Zero-point energy of singlet CF₂ with the exact kinetic energy

In singlet CF₂, let ρ₁ and ρ₂ be the vectors from the central C to the two F atoms, in units of 1.304 Å, and θ the angle between them. Put uᵢ = 1/|ρᵢ|, zᵢ = 1 − uᵢ and d = cos θ + 0.255. With the commonest isotopes and the centre of mass removed, in cm⁻¹,

H = −0.5218(∇₁² + ∇₂²) − (0.9089∇₁ + 0.9089∇₂)² + V₁ + V₂ + 0.5218(u₁² + u₂²)(61400d² + 18100d³) + W,
Vᵢ = 262000zᵢ² − 307000zᵢ³ + 9000000zᵢ⁶,
W = 130000z₁z₂ − 44000(z₁u₁d + z₂u₂d).

The potential was fitted to B3LYP/def2-TZVPP gradients near equilibrium, except for the sixth powers, which were added to keep each Vᵢ above most of its quadratic term. The rounded numbers define H. Bound the lowest of its levels E₀ ≤ E₁ ≤ … with zero angular momentum and no exchange symmetry imposed. All claims are about this model, not about experiment.

Bounds, including any figure marked "at least", are rounded outwards (lower ones down, upper ones up), and the coefficients of inequalities in the safe direction. Gaps and percentages come from the printed bounds.

Three steps lead to a solvable operator below H. The term with the sum of gradients is the central C atom's kinetic energy, which is nonnegative and is dropped. By Sturm's theorem Vᵢ ≥ 214000zᵢ². And completing squares, 130000z₁z₂ ≥ −65000(z₁² + z₂²) and −44000zᵢuᵢd ≥ −51600zᵢ² − 18000·0.5218uᵢ²d².

At zero angular momentum ψ depends only on the lengths ρᵢ and on c = cos θ, and on ρ₁ρ₂ψ each −∇ᵢ² acts as −∂²/∂ρᵢ² + uᵢ²L², with L² = −∂_c(1 − c²)∂_c. What is left therefore separates, since both bonds see the same angular operator L² + 43400d² + 18100d³. Its lowest levels λ are at least 200.49 and 601.22, as found in Legendre polynomials with the potential among high degrees replaced by its minimum.

Each bond is then a Kratzer problem k(−∂²/∂ρ² + λu²) + Dz², with levels D(1 − g/n²) for g = D/k and n = v + ½ + √(g + λ + ¼), v = 0, 1, …. For C–F, k = 0.5218 and D = 214000 − 65000 − 51600 = 97400, so g ≈ 186662 and the lowest has n − √g ≈ 0.732252 and an energy of at least 329.32. Adding the two bonds' energies at the same λ, for quanta (v₁, v₂, angular), gives E₀ ≥ 658.64 from (0, 0, 0), E₁ ≥ 1073.6 from (0, 0, 1), E₂ ≥ 1105.68 from (0, 1, 0) and E₃ ≥ 1105.68 from (1, 0, 0) (200 ms).

That bound on E₀ is 838 under the best upper bound below, or 56% of E₀. In the best trial state below (uncertified), the central atom's kinetic energy accounts for 398 of it, the lowered stretching curves for 108 and the cross terms for 264; the other 68 is gained by relaxing the state.

Temple's inequality needs a bound on E₁ above E₀ ≈ 1496.7, and 1073.6 is below it. Call the separable operator H₀. The levels of H₀ + t(H − H₀) rise with t, so a lower bound at one t holds at all larger t, and for H. If at some t a level's Ritz value is under the known bound on the next, Lehmann's method bounds that level and all lower ones from below. Starting from the separable state (0, 0, 4), with 520 functions (31 s):

t | known | Ritz value of the level beneath, at this t | new bounds
0.08 | E₂₀ ≥ 2294.52 | 2269.3 | E₁₉ ≥ 2269.2, E₁₀ ≥ 2067.5
0.18 | E₁₀ ≥ 2067.5 | 2016.4 | E₉ ≥ 2016.4, E₅ ≥ 1869.9
0.22 | E₅ ≥ 1869.9 | 1843.0 | E₄ ≥ 1843
0.42 | E₄ ≥ 1843 | 1819.1 | E₃ ≥ 1819
0.44 | E₃ ≥ 1819 | 1783.3 | E₂ ≥ 1783.3
0.58 | E₂ ≥ 1783.3 | 1745.6 | E₁ ≥ 1745.5

Now take ρ₁^442.2 exp(−441ρ₁) ρ₂^442.2 exp(−441ρ₂) (1 − cos θ)^87(1 + cos θ)^52 times a polynomial in ρ₁, ρ₂ and cos θ. All integrals are rational multiples of its norm (4.1 s). The Ritz energy ε is an upper bound, and with E₁ ≥ 1745.5 and the variance σ², Temple's lower bound is ε − σ²/(1745.5 − ε), provided that the denominator is positive.

degree | functions | ε | σ² | Temple's bound | gap/E₀
0 | 1 | 1614.8 | 220700 | below 0 | –
2 | 10 | 1512 | 46830 | 1311 | 13%
4 | 35 | 1499 | 8912 | 1462 | 2.5%
6 | 84 | 1496.9 | 1436 | 1491.1 | 0.39%
8 | 165 | 1496.68 | 203.8 | 1495.86 | 0.055%
10 | 286 | 1496.66 | 26.68 | 1496.54 | 0.0080%

So 1496.54 ≤ E₀ ≤ 1496.66 for singlet CF₂. The harmonic frequencies of this H are 1230.80, 1108.22 and 669.15, and half their sum, 1504.085, is too high by at least 7.4. The best state has ⟨zᵢ⟩ = 0.00400 and ⟨d⟩ = 0.0012, uncertified.

Gaps and ratios use the printed bounds unless stated. Intermediate decimals and uncertified values are each rounded from full precision, but the half sum and the gain from relaxing use the printed ones. The final lower bound is the row of degree 10.